Temple and Schur bounds for Fe₄ as a butterfly

All 4 sites are Fe³⁺ (s = 5/2). H = Σ J Sᵢ·Sⱼ over 5 bonds (model values, cm⁻¹):
J = 80 on 1–3
J = 60 on 1–4
J = 50 on 2–3
J = 40 on 2–4
J = 10 on 1–2
Bound E(S), the lowest energy of total spin S, and find the ground state's spin.

Bounds are rounded outwards (lower ones down, upper ones up), and the squared elements w and the terms of Schur's sum are rounded up. Errors and differences come from the printed numbers.

With S(…) summing spins, H is H₀ = 10 S₁·S₂ + 50 S(1,2)·S(3,4) plus V = 30 S₁·S₃ + 10 S₁·S₄ − 10 S₂·S₄. If S(1,2) and S(3,4) have spins a and b, H₀ has Kambe's levels ε = −20 a(a+1) − 25 b(b+1) + 25 S(S+1) − 87.5. Piece by piece,
  10 S₁·S(3,4) ≥ −10×(5/2)×(5 + 1) = −150
  20 S₁·S₃ ≥ −20×(5/2)×(5/2 + 1) = −175
  −10 S₂·S₄ ≥ −10×(5/2)×(5/2) = −62.5
Pairs in several pieces get their full J: 20 + 10 = 30 on 1–3. So V ≥ −150 − 175 − 62.5 = −387.5.

By Weyl, a sector's nth level is at least its nth ε − 387.5; ρ is this bound for n = 2. Its first Kambe state has ⟨H⟩ = η ≥ E, where each bond of V adds J × projection factors × the dot product of the groups it joins. V's squared elements w to other states follow from 6j symbols, and only nonzero ones are listed. Temple gives E ≥ η − Σw/(ρ − η) if η < ρ. The Schur complement gives E ≥ L if L < ρ and Σ w/(ε − 387.5 − L) ≤ η − L.

S = 0, 6 multiplets: (a, b) = (5, 5) at ε = −1437.5, (4, 4) at −987.5, (3, 3) at −627.5, (2, 2) at −357.5, …
  η = −1437.5 + 30×(1/2)×(1/2)×(−30) + 10×(1/2)×(1/2)×(−30) − 10×(1/2)×(1/2)×(−30) = −1662.5, and ρ = −1375.
  To (4, 4) at −987.5: w = (30 − 10 − 10)²×275/144 < 191
  Temple: E ≥ −1662.5 − 191/287.5 ≥ −1663.165.
  Schur: L = −1663.163 works, as 191/288.163 ≤ 0.6629 ≤ 0.663.

S = 1, 15 multiplets: (a, b) = (5, 5) at ε = −1387.5, (4, 5) at −1187.5, (5, 4) at −1137.5, (4, 4) at −937.5, …
  η = −1387.5 + 30×(1/2)×(1/2)×(−29) + 10×(1/2)×(1/2)×(−29) − 10×(1/2)×(1/2)×(−29) = −1605, and ρ = −1575.
  To (4, 5) at −1187.5: w = (30 + 10 + 10)²×3/8 = 937.5
  To (5, 4) at −1137.5: w = (30 − 10 + 10)²×3/8 = 337.5
  To (4, 4) at −937.5: w = (30 − 10 − 10)²×11/6 < 183.334
  Temple: E ≥ −1605 − 1458.334/30 ≥ −1653.612.
  Schur: L = −1626.96 works, as 937.5/51.96 + 337.5/101.96 + 183.334/301.96 ≤ 18.042726 + 3.310122 + 0.607147 = 21.959995 ≤ 21.96.

S = 2, 21 multiplets: (a, b) = (5, 5) at ε = −1287.5, (4, 5) at −1087.5, (5, 4) at −1037.5, (3, 5) at −927.5, …
  η = −1287.5 + 30×(1/2)×(1/2)×(−27) + 10×(1/2)×(1/2)×(−27) − 10×(1/2)×(1/2)×(−27) = −1490, and ρ = −1475.
  To (4, 5) at −1087.5: w = (30 + 10 + 10)²×13/12 < 2708.4
  To (5, 4) at −1037.5: w = (30 − 10 + 10)²×13/12 = 975
  To (4, 4) at −837.5: w = (30 − 10 − 10)²×91/54 < 168.52
  Temple: E ≥ −1490 − 3851.92/15 ≥ −1746.795, worse than Weyl's −1675.
  Schur: L = −1540.398 works, as 2708.4/65.398 + 975/115.398 + 168.52/315.398 ≤ 41.41412 + 8.44902 + 0.53431 = 50.39745 ≤ 50.398.

Diagonalization certifies −1662.86398 ≤ E(0) ≤ −1662.86397. Errors from that upper end, relative to η − E ≈ −1662.5 + 1662.86397 = 0.36397, with Schur and Ritz keeping the lowest Kambe states exactly:
  Weyl: ≥ −1825 (44547%)
  Temple: ≥ −1663.165 (83%)
  1 state: ≥ −1663.163 (82%), ≤ −1662.5 (100%)
  2 states: ≥ −1662.86419 (0.060%), ≤ −1662.86350 (0.13%)
Second-order perturbation theory, −1662.5 − 191/450 ≈ −1662.924, is too low by 16% of η − E.

For other spins Weyl gives E(3) ≥ −1525 from (5, 5), E(4) ≥ −1325 from (5, 5), E(5) ≥ −1075 from (5, 5), and no less for the rest. So S = 0 is lowest, by between −1626.96 + 1662.86397 = 35.90397 and −1605 + 1662.86398 = 57.86398 cm⁻¹.